Blume–Capel model on the star lattice, with J₁, J₂, J₄, h and D

The infinite star lattice has sites (0,−5), (−5,0), (5,0), (3,1), (1,3), (0,5), repeated with periods (4,4) and (−4,8), with metric R² = x² + xy + y². Each site has a spin S = 0 or ±1, and H = Σ J SᵢSⱼ + Σ D Sᵢ² − Σ h Sᵢ, counting each pair once, with couplings labelled by symmetry class.

class | R² | example | pairs per site
1 | 3 | (5,0) to (3,1) | 1
2 | 4 | (3,1) to (1,3) | 1/2
4 | 25 | (5,0) to (0,5) | 1

Bound the ground-state energy per site, E₀, for (J₁, J₂, J₄, h, D) = (4, 3, 1, 2, 3), (6, 4, −4, 7, 1), (6, 2, −1, 1, 1) and (6, 1, −1, 3, 3).

With spatial averages M = ⟨S⟩, Q = ⟨S²⟩ and C = ⟨SᵢSⱼ⟩, the energy per site is E = J₁C₁ + (1/2)J₂C₂ + J₄C₄ − hM + DQ. An inequality that holds in every state of a small cluster can be averaged over all the cluster's symmetry images. That makes it a linear constraint on these moments in any configuration, periodic or not. Below, a, b, c, … are the values on a cluster's sites, in order, and brackets give the classes of their pairs. Each step adds a constraint that the last optimum violates, and minimizes E again. The steps were picked from a wider search, with the final certificate known.

For (4, 3, 1, 2, 3), E = −2M + 3Q + 4C₁ + (3/2)C₂ + C₄. Term by term, E ≥ −17/2 at the moments (M, Q, C₁, C₂, C₄) = (1, 0, −1, −1, −1).
On the site a (3,1), the integer N = a has ⟨N⟩ = M and ⟨N²⟩ = Q, so N(N−1) ≥ 0 gives L₁ = −M + Q ≥ 0. It was −1 at the last optimum; now linear programming gives E ≥ −13/2 at (0, 0, −1, −1, −1).
On (5,0), (3,1) [in class 1], (a+b)(a+b−1) ≥ 0 gives L₂ = −M + Q + C₁ ≥ 0. It was −1; now E ≥ −9/2 at (−1, 0, −1, −1, −1).
On (3,1), (1,3) [in class 2], (a+b)(a+b+1) ≥ 0 gives L₃ = M + Q + C₂ ≥ 0. It was −2; now E ≥ −7/2 at (0, 1, −1, −1, −1).
On the equilateral triangle a (4,−1), b (5,0), c (3,1) [all pairs in class 1], (a+b+c)(a+b+c−1) ≥ 0 gives L₄ = −M + Q + 2C₁ ≥ 0. It was −1; now E ≥ −2 at (1/2, 1/2, 0, −1, −1).
On (5,0), (0,5) [in class 4], (a+b)(a+b−1) ≥ 0 gives L₅ = −M + Q + C₄ ≥ 0. It was −1; now E ≥ −3/2 at (0, 1, −1/2, −1, −1).
On the sites of L₄, ab + ac + bc ≥ −1 in all 3³ states, so L₆ = 1 + 3C₁ ≥ 0. It was −1/2; now E ≥ −4/3 at (1/6, 5/6, −1/3, −1, −2/3).
On the sites of L₃, (a+b)(a+b−1) ≥ 0 gives L₇ = −M + Q + C₂ ≥ 0. It was −1/3; now E ≥ −1 at (0, 2/3, −1/3, −2/3, −2/3).
The certificate is E + 1 = (1/2)L₃ + (1/2)L₄ + L₅ + L₆ + L₇, in which no term is negative. From above, a search of periodic cells suggests S = −1 at (3,−4), (−1,−3), (4,−1), (−4,1), (1,3), (−3,4); S = +1 at (1,−4), (4,−3), (−3,−1), (3,1), (−4,3), (−1,4); otherwise S = 0, with periods (12,0), (0,12) (18-site cell). Per cell SᵢSⱼ sums to −6 over 18, −6 over 9 and −12 over 18 pairs, which matches the optimum, so E₀ = −1.
Relative to the ordering energy (a uniformly random configuration’s energy minus this one’s), 2 + 1 = 3, the gap went 250%, 183%, 117%, 83%, 33%, 17%, 11%, 0, and dropping one constraint reopens it to 28% (L₃), 5.6% (L₄), 11% (L₅), 17% (L₆) or 11% (L₇). For general couplings the multipliers are (D − h)/2 on L₃, (2D − J₂ − 2J₄)/2 on L₄, J₄ on L₅, (J₁ + J₂ + 2J₄ − 2D)/3 on L₆ and (J₂ + h − D)/2 on L₇. Varying h alone, the proof holds for 0 ≤ h ≤ 3. Above 3 the structure is beaten by S = 0 at (3,−4), (7,0), (0,5); S = −1 at (−1,−3), (4,−1), (−4,1), (1,3), (−3,4), (5,7); otherwise S = +1, with periods (12,0), (0,12) (18-site cell), with moments (1/6, 5/6, −1/3, −2/3, −2/3).

For (6, 4, −4, 7, 1), E = −7M + Q + 6C₁ + 2C₂ − 4C₄. With L₁ to L₇, E ≥ −10 at (1, 1, 0, 0, 1).
On the sites of L₃, −a − b + ab ≥ −1 in all 3² states, so L₈ = 1 − 2M + C₂ ≥ 0. It was −1; now E ≥ −8 at (1, 1, 0, 1, 1).
On the sites of L₂, −a − b + ab ≥ −1 in all 3² states, so L₉ = 1 − 2M + C₁ ≥ 0. It was −1, but (1/3, 1, −1/3, −1/3, 1) still reaches −8.
On a (4,−1), b (5,0), c (3,1), d (1,3), e (0,5), add these lines, whose means follow the arrows:
  −(a + b + c + d) → −4M
  2bc + ab + ac + de → 5C₁
  cd → C₂
  −2be → −2C₄
  ad − ce → 0, in a further class 3, with R² = 13
Over 3⁵ states the least sum is −4, so L₁₀ = 4 − 4M + 5C₁ + C₂ − 2C₄ ≥ 0. It was −4/3; now E ≥ −7 at (1/2, 1/2, 0, 0, 1).
On the sites of L₅, (a−b)(a−b−1) ≥ 0 gives L₁₁ = Q − C₄ ≥ 0. It was −1/2; now E ≥ −13/2 at (1/2, 1, 0, 0, 1).
The certificate is E + 13/2 = (7/8)L₈ + (3/8)L₉ + (9/8)L₁₀ + L₁₁ + (3/4)(1 − C₄). Take S = −1 at (−1,−3), (4,−3), (7,0), (−4,3), (1,3), (1,8); otherwise S = +1, with periods (8,8), (−8,16) (24-site cell). Per cell SᵢSⱼ sums to 0 over 24, 0 over 12 and 24 over 24 pairs, which matches the optimum, so E₀ = −13/2.
Relative to the ordering energy, 2/3 + 13/2 = 43/6, the gap went 49%, 21%, 21%, 7.0%, 0, and dropping one constraint reopens it to 7.0% (L₈), 4.2% (L₉), 21% (L₁₀) or 7.0% (L₁₁). As C₁ = −(1/4)L₈ − (1/4)L₉ + (1/4)L₁₀ − (1/2)(1 − C₄), any configuration within ε of E₀ has −(2/3)ε ≤ C₁ ≤ (2/9)ε.

For (6, 2, −1, 1, 1), E = −M + Q + 6C₁ + C₂ − C₄. With L₁ to L₁₁, E ≥ −25/9 at (0, 7/9, −1/3, −7/9, 7/9).
On the sites of L₁₀, add:
  2c² → 2Q
  3bc + 2ac + ab + de → 7C₁
  2cd → 2C₂
  −2be → −2C₄
  ad − ce → 0, in class 3
Over 3⁵ states the least sum is −3, so L₁₂ = 3 + 2Q + 7C₁ + 2C₂ − 2C₄ ≥ 0. It was −8/9; now E ≥ −5/2 at (1/6, 5/6, −1/3, −2/3, 1/2).
On the sites of L₁₀, add:
  −(a + b) − 2(c + d) → −6M
  2(c² + d²) → 4Q
  4bc + 2(ac + de) + ab → 9C₁
  4cd → 4C₂
  −4be → −4C₄
  2ad − 2ce → 0, in class 3
Over 3⁵ states the least sum is −5, so L₁₃ = 5 − 6M + 4Q + 9C₁ + 4C₂ − 4C₄ ≥ 0. It was −1/3; now E ≥ −22/9 at (1/9, 7/9, −1/3, −2/3, 4/9).
The certificate is E + 22/9 = (10/9)L₆ + (1/6)L₁₂ + (1/6)L₁₃. Take S = −1 where 8x + y ≡ 1, 4, 5, 8, 19, 31, 32, 35 mod 36; otherwise S = +1 (18-site cell). Per cell SᵢSⱼ sums to −6 over 18, −7 over 9 and 10 over 18 pairs, and the moments are (1/9, 1, −1/3, −7/9, 5/9), so E₀ = −22/9.
Relative to the ordering energy, 2/3 + 22/9 = 28/9, the gap went 11%, 1.8%, 0, and dropping one constraint reopens it to 18% (L₆), 5.0% (L₁₂) or 1.8% (L₁₃). The simpler choice of S = −1 where x + y ≡ 0, 3, 5 mod 8; otherwise S = +1 (12-site cell) has moments (0, 1, −1/3, −1/3, 1), so the certificate's nonzero term is L₁₃ = 2/3, and it lies (1/6)·(2/3) = 1/9 above the lower bound.

For (6, 1, −1, 3, 3), E = −3M + 3Q + 6C₁ + (1/2)C₂ − C₄. With L₁ to L₁₃, E ≥ −17/18 at (1/9, 7/9, −1/3, −1/3, 7/9).
On the sites of L₁₀, add:
  −d − 2(a + b + c) → −7M
  3b² + 2e² + a² + c² → 7Q
  3bc + 2(ab + ac) + de → 8C₁
  cd → C₂
  −4be → −4C₄
  ad − ce → 0, in class 3
Over 3⁵ states the least sum is −1, so L₁₄ = 1 − 7M + 7Q + 8C₁ + C₂ − 4C₄ ≥ 0. It was −4/9; now E ≥ −47/54 at (1/9, 7/9, −1/3, −13/27, 17/27).
On a (4,−1), b (5,0), c (3,1), d (1,3), e (−1,4), f (0,5), add:
  −3(a + b + e + f) − 6(c + d) → −24M
  5(c² + d²) + 3(a² + b² + e² + f²) → 22Q
  10(ac + bc + de + df) + 6(ab + ef) → 52C₁
  5cd → 5C₂
  −4(ae + bf) → −8C₄
Over 3⁶ states the least sum is −9, so L₁₅ = 9 − 24M + 22Q + 52C₁ + 5C₂ − 8C₄ ≥ 0. It was −4/3; now E ≥ −49/62 at (−1/62, 33/62, −17/62, −16/31, 33/62).
On the sites of L₁₅, add:
  −5(a + b + e + f) − 10(c + d) → −40M
  11(a² + b² + e² + f²) + 10(c² + d²) → 64Q
  16(ac + bc + de + df) + 8(ab + ef) → 80C₁
  12cd → 12C₂
  −16(ae + bf) → −32C₄
Over 3⁶ states the least sum is −4, so L₁₆ = 1 − 10M + 16Q + 20C₁ + 3C₂ − 8C₄ ≥ 0. It was −50/31; now E ≥ −3/4 at (1/4, 3/4, −1/4, −1/2, 1/2).
The certificate is E + 3/4 = (3/5)L₄ + (1/20)L₁₄ + (3/40)L₁₅ + (1/40)L₁₆. Take S = 0 where x + y ≡ 3 mod 8; S = −1 for 0, 5; otherwise S = +1 (12-site cell). Per cell SᵢSⱼ sums to −4 over 12, 0 over 6 and 9 over 12 pairs, and the moments are (1/6, 5/6, −1/3, 0, 3/4), so E₀ = −3/4.
Relative to the ordering energy, 2 + 3/4 = 11/4, the gap went 7.1%, 4.4%, 1.5%, 0, and dropping one constraint reopens it to 7.3% (L₄), 0.53% (L₁₄), 2.5% (L₁₅) or 1.5% (L₁₆). The simpler choice of S = 0 where 4x − y ≡ 5 mod 12; S = −1 for 1, 8; otherwise S = +1 (6-site cell) has moments (1/6, 5/6, −1/3, −2/3, 1/3), so the certificate's nonzero terms are L₁₄ = 1 and L₁₆ = 4/3, and it lies (1/20)·1 + (1/40)·(4/3) = 1/12 above the lower bound.

The searches whose results were kept took 0.7 s.